The best shape of cluster for the ionic Hubbard model on the honeycomb lattice at n = 1

Spin-½ electrons move on an infinite two-dimensional lattice with sites A and B in each cell. Each cell's bonds, with the far end's cell offset in brackets, are A–B, B–A(1,0), B–A(0,1). Each site has three bonds.

  H = −Σ_bonds t T_ij + Σ_sites [(U/2) q_i² + ε q_i],

with T_ij = Σ_σ (c†_iσ c_jσ + h.c.) and q_i = n_i − 1. Here t = 1 and U = 2; ε = 1 on A; ε = −1 on B. There is n = 1 electron per site, and e is the ground-state energy per site.

Which of these clusters of four sites gives the highest lower bound on e? Sites are named by position, so B10 is site B of cell (1,0).
  (a) A01 B01 B10 A11
  (b) A00 B00 A01 A10
  (c) B01 B10 A11 B11

Bounds are rounded outwards (lower ones down, upper ones up). Gaps come from the printed numbers.

Averaging a ground state over the lattice's symmetries keeps its energy and gives equivalent terms equal means. So if a cluster operator h has the same total coefficient, for each type of term, as one cell of H − μ Σ q_i, then 2e = ⟨h⟩, which is at least the lowest level λ of h over all sectors of particle number and Sᶻ. Each bound has its own best μ, and a cluster's means refer to a mixture of the lowest states of h with the right density. A cell has three bonds, so with the sites numbered as listed, equal weights are:
cluster | bonds | shape | weight of a bond | of a site (A, B)
(a) | 12 24 34 | path | 1 | 1/2, 1/2
(b) | 12 23 24 | star | 1 | 1/3, 1
(c) | 13 23 34 | star | 1 | 1, 1/3

Upper bounds come from trial states. Uncorrelated sites, filled at random so as to minimize just the on-site terms, have energy 0. A Hartree–Fock state with no appreciable local spins and about equal densities on equivalent sites gives e ≤ −1.2900. Separate strips holding 11/12 of the bonds, in matrix-product states of bond dimension 120, give e ≤ −1.2214. A gap is the distance from a lower bound to −1.2900, relative to the energy 1.2900 gained over the uncorrelated sites.

Each bound is at its best μ. N lists the particle numbers in one optimal mixture, with uncertified probabilities.
cluster | equal weights | optimized weights | gap | N | seconds
(a) | −1.9430 | −1.8126 | 41% | 4 | <0.1
(b) | −1.4860 | −1.4860 | 15% | 3 (0.57), 4 (0.43) | <0.1
(c) | −1.4860 | −1.4860 | 15% | 4 (0.43), 5 (0.57) | <0.1

Clusters (b) and (c) tie for best either way. Reweighting helps (a) most, by 0.1304.

The weights of (a), at μ = −0.07, round to
  h = −0.76 T_12 − 1.5 T_24 − 0.74 T_34 + 0.12 q_1² + 0.88 q_4² + 0.89 q_2² + 0.11 q_3² + 0.08 q_1 + 0.99 q_4 − 0.93 q_2.
With 0, 1, 2, … electrons the lowest levels are about 1.86, −0.98, −3.00, −3.37, −3.625, −3.29, −2.84, −0.75, 2.14. The proved minimum gives e ≥ −3.6252/2 = −1.8126.

For (b) the weights, at μ = 0.23, round to
  h = −3(T_12 + T_23 + T_24)/3 + (q_1² + q_3² + q_4²)/3 + q_2² + 0.77(q_1 + q_3 + q_4)/3 − 1.23 q_2.
The levels are about 2.46, −0.73, −2.965, −2.972, −2.972, −2.55, −2.08, −0.42, 1.54. The proved minimum gives e ≥ −2.9723/2 ≥ −1.4862. A separate certificate, not shown, has less rounded coefficients, and its own minimum over all particle numbers gives −1.4860.

The gap 0.1960 of (b) splits among the terms of H by the difference of their uncertified means:
term | coefficient per site | mean in the bound | in the best trial state | part of the gap
T_ij | −1.5 | 1.091 | 0.977 | 0.171
q_i² on A | 0.5 | 0.392 | 0.583 | 0.096
q_i² on B | 0.5 | 0.477 | 0.583 | 0.053
q_i on A | 0.5 | −0.284 | −0.408 | −0.062
q_i on B | −0.5 | 0.284 | 0.408 | −0.062

Two shapes can share H, each adding its own λ. Pairing (b) with (c) gives −1.4606, and pairing it with (a) gains nothing at this precision.

Result: −1.4606 ≤ e ≤ −1.2900, a gap of 13%. The lower bound comes from pairing (b) with (c), by a separate certificate that is not shown.

With U tripled, the optimized bounds become (a) −1.0779, (b) −0.8676 and (c) −0.8676, so the lead is unchanged.